14 particles with the Coulomb repulsion 1/r in a periodic 3D cell

14 identical classical particles lie in a periodic cell of volume 14, which is the primitive cell of a bcc lattice. They and their images interact by v(r) = 1/r, in a uniform neutralizing background. Enclose e₀, the least value of the energy per particle e.

Bounds, including those on the frustration, are rounded outwards (lower ones down, upper ones up). Gaps come from the printed bounds.

The edges are 2.63, 2.63, 2.63, and the wave exp(2πik·x) with indices (n₁ n₂ n₃) has k² = q/4.61, where q = n₁² + n₂² + n₃² + n₁n₂ + n₁n₃ + n₂n₃. Take Ewald's split v = s + w with s = erfc(√π r)/r, and let a hat denote the Fourier transform. Then e = b + ½ Σ s(r) + ½ Σ m ŵ(k). The first sum is over a particle's partners and images, averaged over particles, and the second over k ≠ 0, with m = |Σ exp(2πik·x)|²/196. The constant is b = [−ŝ(0) − w(0)]/2 = −1.5. Both sums are nonnegative, and a particle's own images give 6.61×10⁻¹¹, so e₀ ≥ −1.5000.

A Bravais lattice fits if its reciprocal basis has integer indices with determinant ±14. The best found are:
basis | q | first three r (partners) | ½ Σ s | ½ Σ m ŵ | e, at most
(1 −1 −2) (2 −1 1) (1 2 −1) | 5, 5, 5 | 1.035 (6), 1.283 (6), 1.315 (2) | 0.03144 | 0.03467 | −1.4338
(0 2 −2) (2 −1 −2) (1 0 2) | 4, 5, 7 | 0.945 (2), 1.063 (2), 1.127 (2) | 0.0358 | 0.0413 | −1.4229
(0 2 0) (1 −2 2) (3 −1 −1) | 4, 5, 6 | 0.945 (2), 1.063 (2), 1.106 (2) | 0.036613 | 0.042191 | −1.4211
(1 0 1) (1 −3 0) (1 2 −3) | 3, 7, 7 | 0.939 (2), 0.97 (2), 0.988 (2) | 0.0503 | 0.0718 | −1.3779
The best of 304 numerical descents is lower by 0.0011. A particle's nearest partners average 0.14 at 0.96, 0.86 at 1.00–1.01, 1.29 at 1.04, 1.29 at 1.06, 0.43 at 1.08 and 3 at 1.10–1.12, and its verified energy gives e₀ ≤ −1.4349.

Following Delsarte and Yudin, move a function g(x) = Σ g_k cos(2πk·x)/14 from the first sum to the second. Both stay nonnegative if g lies below s summed over images and g_k ≥ −ŵ(k), and the bound rises by [g₀ − g(0)]/2. Linear programs find g, and Taylor bounds on boxes prove the inequality. Gaps are relative to the 0.0651 between b and the upper bound. Unused waves have g_k = 0, so their ½ Σ m ŵ is dropped, which is listed for the best trial on the same scale. The relaxed (dual) optimum can give an unused wave an impossible m ≤ −0.002, and the first with k² < 5.5 is named.
q up to | waves | lower bound | gap | dropped | violated | seconds
1 | 12 | −1.4938 | 90% | 53% | m(1 1 −1) = −0.57 | 0.08
3 | 42 | −1.4753 | 62% | 49% | m(2 0 0) = −0.066 | 0.2
5 | 78 | −1.4602 | 39% | 15% | m(3 1 −2) = −0.13 | 0.3
11 | 224 | −1.4431 | 13% | under 0.1% | m(4 0 −2) = −0.035 | 0.3
16 | 380 | −1.4428 | 12% | under 0.1% | m(5 −1 −1) = −0.16 | 0.4
22 | 626 | −1.4428 | 12% | under 0.1% | m(5 1 −2) = −0.0066 | 0.5
So −1.4428 ≤ e₀ ≤ −1.4349.

Some waves of the best certificate, with m averaged over those related by symmetry (uncertified; 0 means zero within the solvers' tolerance):
indices | number | q | k | ŵ | ŵ + g_k | m, relaxed | m, trial
(1 0 0) | 12 | 1 | 0.466 | 0.742 | 0.746 | 0 | 1×10⁻⁵
(1 1 −1) | 6 | 2 | 0.659 | 0.188 | 0.173 | 0 | 0.0002
(2 0 −1) | 24 | 3 | 0.807 | 0.0633 | 0.0458 | 0 | 0.0034
(2 0 0) | 12 | 4 | 0.931 | 0.0240 | 0.0109 | 0 | 0.016
(2 1 −1) | 24 | 5 | 1.041 | 0.00973 | 0 | 0.15 | 0.17
(3 −1 −1) | 8 | 6 | 1.141 | 0.00410 | 0 | 0.40 | 0.24
(3 0 −1) | 48 | 7 | 1.232 | 0.00178 | 0 | 0.12 | 0.12
(2 2 −2) | 6 | 8 | 1.317 | 0.000787 | 0 | 0.28 | 0.039
(3 0 0) | 12 | 9 | 1.397 | 0.000354 | 0 | 0.0078 | 0.021
Over all waves, and from unrounded values, the trial's ½ Σ (ŵ + g_k) m is 48% of the gap, with 24% from (2 0 −1), and its pairs' s − g is the rest.

The infinite bcc crystal has e = −1.44423. This cell provably frustrates it, by between 0.0014 and 0.0094 per particle.